Is the CCSD density matrix that of any state? Silole (C₄H₆Si) with C2–H2 and C3–H5 at 2.2 Å, (10e, 10o)

The model geometry is C2v, with these bond lengths in Å: C1–C2, C3–C4 1.34; C1–C4 1.46; Si–C2, Si–C3 1.89; C1–H1, C4–H6 1.08; C2–H2, C3–H5 1.08; Si–H3, Si–H4 1.46. Angles: C3–Si–C2 89°, H3–Si–C2 113°, H2–C2–Si 128°, H1–C1–C2 124°. Dihedrals: C3–Si–C2–C1 0°, H3–Si–C2–C1 about 115°, H2–C2–Si–C3 180°, H1–C1–C2–Si 180°. From there C2–H2 and C3–H5 are set to 2.2 Å, the pieces moving rigidly. H is the Coulomb Hamiltonian of 10 electrons in the 10 natural orbitals of a ¹A₁ CASSCF/6-31G solution, with 17 inner orbitals (9 a₁, 2 b₁, 6 b₂) kept full. This finite model is defined by its integrals in double precision, and its lower bounds say nothing about the continuum.

Orbitals (C2v labels; main atomic weights):
1 (a₁): σ(C1–C4); C1/C4 2p 75%, C1/C4 2s 19%
2 (b₁): π(C–C); C1/C4 2p 64%, C2/C3 2p 34%
3 (a₂): π(C1–C2, C3–C4); C2/C3 2p 66%, C1/C4 2p 34%
4 (a₁): σ(C2–H2, C3–H5); H2/H5 1s 48%, C2/C3 2p 37%
5 (b₂): σ(C2–H2, C3–H5); H2/H5 1s 54%, C2/C3 2p 38%
6 (a₁): σ*(C2–H2, C3–H5); H2/H5 1s 51%, C2/C3 2p 32%
7 (b₂): σ*(C2–H2, C3–H5); H2/H5 1s 46%, C2/C3 2p 44%
8 (b₁): π*(C1–C2, C3–C4); C2/C3 2p 62%, C1/C4 2p 35%
9 (a₂): π*(C–C); C1/C4 2p 66%, C2/C3 2p 34%
10 (b₂): σ*(C1–C4); C1/C4 2p 60%, C1/C4 2s 36%

The determinant Φ with occupations |2222200000⟩ lies at −443.3317 hartree. E is H's lowest singlet eigenvalue, in millihartree (mEh) from there, and −E will be called the correlation energy. Which positivity conditions do the CCSD moments break, and does that take the CCSD energy below E?

Energy bounds are rounded outwards (lower ones down, upper ones up), and the Hartree–Fock, MP2, CCSD and CCSD(T) energies towards E. The bounds' gaps, and the percentages that follow, come from the printed numbers.

⟨H⟩ is linear in the one- and two-electron density matrices (the moments), so its minimum under conditions that every state obeys is a lower bound, here certified in interval arithmetic. The minimizing moments are called the optimum. With annihilators a, occupations n = a†a and their total N, ⟨B†B⟩ ≥ 0 for any linear combination B of monomials aa (D), a†a† (Q) or a†a (G). For aaa (T1) or a†aa (T2), the three-electron terms cancel in ⟨B†B + BB†⟩ ≥ 0. The moments are spin-invariant, and obey the sum rules ⟨X(N − 10)⟩ = ⟨XS_z⟩ = 0 for X = 1 or a†a.

Full CI (4,936 ¹A₁ functions) gives a state Ψ with the leading weights |2222200000⟩ 0.621, |2221111000⟩ 0.111, |2222020000⟩ 0.036, |2220220000⟩ 0.027, |2112200110⟩ 0.026, |2222002000⟩ 0.026. Ψ proves E ≤ −245.997 and is numerically exact, so a lower bound's gap to that is its own slack. MP2, CCSD (iterated from the CISD amplitudes) and CCSD(T) are floating-point values for the same H, on the restricted Hartree–Fock solution that Φ relaxes to. Its HOMO–LUMO gap is 0.39 hartree. In mEh from Φ, it lies at −0.219, MP2 at −137.241, CCSD at −244.507 and CCSD(T) at −246.511.

The CCSD moments are symmetrized matrix elements between its left (Λ) and right states. They obey the sum rules and give its energy, but since the two states differ, squares need not be positive. Like the optima, they are uncertified. In this selection, n with no arrow counts both spins, and S is an orbital's spin.
rounded mean of | Ψ | CCSD | DQG+T1+T2 | DQG
n₁ | 1.979 | 1.981 | 1.978 | 1.969
n₂ | 1.923 | 1.921 | 1.922 | 1.917
n₃ | 1.847 | 1.841 | 1.841 | 1.797
n₄ | 1.697 | 1.695 | 1.697 | 1.699
n₅ | 1.670 | 1.664 | 1.666 | 1.652
n₆ | 0.333 | 0.338 | 0.337 | 0.367
n₇ | 0.302 | 0.303 | 0.302 | 0.306
n₈ | 0.155 | 0.162 | 0.161 | 0.183
n₉ | 0.075 | 0.076 | 0.076 | 0.081
n₁₀ | 0.018 | 0.018 | 0.019 | 0.028
a†₆↑a†₆↓a₅↓a₅↑ | −0.197 | −0.216 | −0.199 | −0.211
a†₈↑a†₈↓a₃↓a₃↑ | −0.184 | −0.188 | −0.186 | −0.199
a†₆↑a†₆↓a₄↓a₄↑ | −0.171 | −0.151 | −0.170 | −0.173
S₆·S₇ | −0.094 | −0.111 | −0.093 | −0.095
S₈·S₉ | −0.025 | −0.027 | −0.025 | −0.024

An eigenvalue is the least value of a condition's mean square over B with coefficients of norm 1. For the CCSD moments:
condition | eigenvalue | its operator B
D | −0.0028 | 0.91 a₇↓a₇↑ − 0.36 a₆↓a₆↑ + 0.15 a₄↓a₄↑ + …
Q | −0.0027 | 0.90 a†₄↑a†₄↓ − 0.41 a†₅↑a†₅↓ + 0.14 a†₇↑a†₇↓ + …
G | −0.0043 | 0.48 a†₄↑a₇↑ + 0.48 a†₄↓a₇↓ − 0.43 a†₃↑a₈↑ − 0.43 a†₃↓a₈↓ − 0.20 a†₅↑a₆↑ + …
T1 | −0.00004 | 0.50 a₈↑a₆↑a₅↓ − 0.50 a₈↑a₇↑a₄↓ − 0.28 a₈↑a₆↓a₅↑ + 0.28 a₈↑a₇↓a₄↑ + 0.24 a₉↑a₆↑a₄↓ + …
T2 | −0.022 | 0.34 n₆↓a₅↑ + 0.32 n₆↑a₅↑ + 0.30 n₇↑a₅↑ − 0.30 a†₅↓a₆↓a₆↑ + 0.28 n₇↓a₅↑ + …

CCSD violates D, for example on orbitals 4 [σ(C2–H2, C3–H5)] and 6, 7 [σ*(C2–H2, C3–H5)]. Take B₁ = a₄↓a₄↑, B₂ = a₆↓a₆↑ and B₃ = a₇↓a₇↑.
rounded mean of | Ψ | CCSD
B₁†B₁ = n₄↑n₄↓ | 0.7780 | 0.7632
B₂†B₂ = n₆↑n₆↓ | 0.0959 | 0.0839
B₃†B₃ = n₇↑n₇↓ | 0.0804 | 0.0673
B₁†B₂ = a†₄↑a†₄↓a₆↓a₆↑ | −0.1705 | −0.1506
B₁†B₃ = a†₄↑a†₄↓a₇↓a₇↑ | −0.1700 | −0.1888
B₂†B₃ = a†₆↑a†₆↓a₇↓a₇↑ | 0.0624 | 0.0736
For B = B₁ − 4B₂ + 7B₃, the last column gives ⟨B†B⟩ = 0.7632 + 16×0.0839 + 49×0.0673 + 8×0.1506 − 14×0.1888 − 56×0.0736 = −0.1567, against 1.7416 in Ψ.

CCSD violates Q, for example on orbitals 4, 5 [σ(C2–H2, C3–H5)] and 7 [σ*(C2–H2, C3–H5)]. Take B₁ = a†₇↑a†₇↓, B₂ = a†₅↑a†₅↓ and B₃ = a†₄↑a†₄↓.
rounded mean of | Ψ | CCSD
B₁†B₁ = (1−n₇↑)(1−n₇↓) = 1 − n₇↑ − n₇↓ + n₇↑n₇↓ | 0.7787 | 0.7639
B₂†B₂ = (1−n₅↑)(1−n₅↓) = 1 − n₅↑ − n₅↓ + n₅↑n₅↓ | 0.0948 | 0.0831
B₃†B₃ = (1−n₄↑)(1−n₄↓) = 1 − n₄↑ − n₄↓ + n₄↑n₄↓ | 0.0812 | 0.0681
B₁†B₂ = a₇↓a₇↑a†₅↑a†₅↓ = a†₅↑a†₅↓a₇↓a₇↑ | −0.1686 | −0.1490
B₁†B₃ = a₇↓a₇↑a†₄↑a†₄↓ = a†₄↑a†₄↓a₇↓a₇↑ | −0.1700 | −0.1888
B₂†B₃ = a₅↓a₅↑a†₄↑a†₄↓ = a†₄↑a†₄↓a₅↓a₅↑ | 0.0626 | 0.0737
For B = B₁ − 5B₂ + 7B₃, the last column gives ⟨B†B⟩ = 0.7639 + 25×0.0831 + 49×0.0681 + 10×0.1490 − 14×0.1888 − 70×0.0737 = −0.1339, against 2.0515 in Ψ.

CCSD violates G, for example on orbitals 3 [π(C1–C2, C3–C4)], 5 [σ(C2–H2, C3–H5)], 6 [σ*(C2–H2, C3–H5)] and 8 [π*(C1–C2, C3–C4)]. Take B₁ = a†₆↑a₃↑, B₂ = a†₆↓a₃↓ and B₃ = a†₅↑a₈↑.
rounded mean of | Ψ | CCSD
B₁†B₁ = n₃↑(1−n₆↑) = n₃↑ − n₃↑n₆↑ | 0.7730 | 0.7570
B₂†B₂ = n₃↓(1−n₆↓) = n₃↓ − n₃↓n₆↓ | 0.7730 | 0.7570
B₃†B₃ = (1−n₅↑)n₈↑ = n₈↑ − n₅↑n₈↑ | 0.0158 | 0.0055
B₁†B₂ = a†₃↑a₆↑a†₆↓a₃↓ = −a†₃↑a†₆↓a₆↑a₃↓ | 0.0019 | 0.0033
B₁†B₃ = a†₃↑a₆↑a†₅↑a₈↑ = a†₃↑a†₅↑a₈↑a₆↑ | 0.0147 | 0.0237
B₂†B₃ = a†₃↓a₆↓a†₅↑a₈↑ = a†₃↓a†₅↑a₈↑a₆↓ | 0.0528 | 0.0652
For B = B₁ + 2B₂ − 21B₃, the last column gives ⟨B†B⟩ = 0.7570 + 4×0.7570 + 441×0.0055 + 4×0.0033 − 42×0.0237 − 84×0.0652 = −0.2485, against 5.7878 in Ψ.

The lower bounds L are:
conditions | L | gap over −E | seconds
DQ | −2778.015 | 1029% | 0.2
DQG | −274.244 | 11% | 0.3
DQG+T1 | −258.210 | 5.0% | 0.8
DQG+T1+T2 | −247.787 | 0.73% | 7.6
Each comes with an identity ⟨H⟩ − L = a sum of squares, which holds for any moments that obey the sum rules. Split by condition, the certificates found give, in mEh:
certificate | moments | D | Q | G | T1 | T2 | rounding | ⟨H⟩ − L
DQ | Ψ | 1223.072 | 1308.945 | – | – | – | 0.001 | 2532.018
DQ | CCSD | 1224.416 | 1309.092 | – | – | – | 0.000 | 2533.508
DQG | Ψ | 3.999 | 2.392 | 21.854 | – | – | 0.002 | 28.247
DQG | CCSD | 3.617 | 2.268 | 23.853 | – | – | −0.001 | 29.737
DQG+T1 | Ψ | 0.273 | 0.121 | 4.896 | 6.923 | – | 0.000 | 12.213
DQG+T1 | CCSD | 0.128 | −0.218 | 6.606 | 7.188 | – | −0.001 | 13.703
DQG+T1+T2 | Ψ | 0.019 | 0.073 | 0.507 | 0.024 | 1.166 | 0.001 | 1.790
DQG+T1+T2 | CCSD | −0.013 | −0.238 | 1.257 | 0.065 | 2.210 | −0.001 | 3.280

CCSD is at least 1.490 mEh above E (about 0.61% of −E), although no state has its moments. CCSD(T) lies within the last pair of printed bounds, which do not say on which side of E it is. MP2 is at least 108.756 mEh above E (about 44% of −E).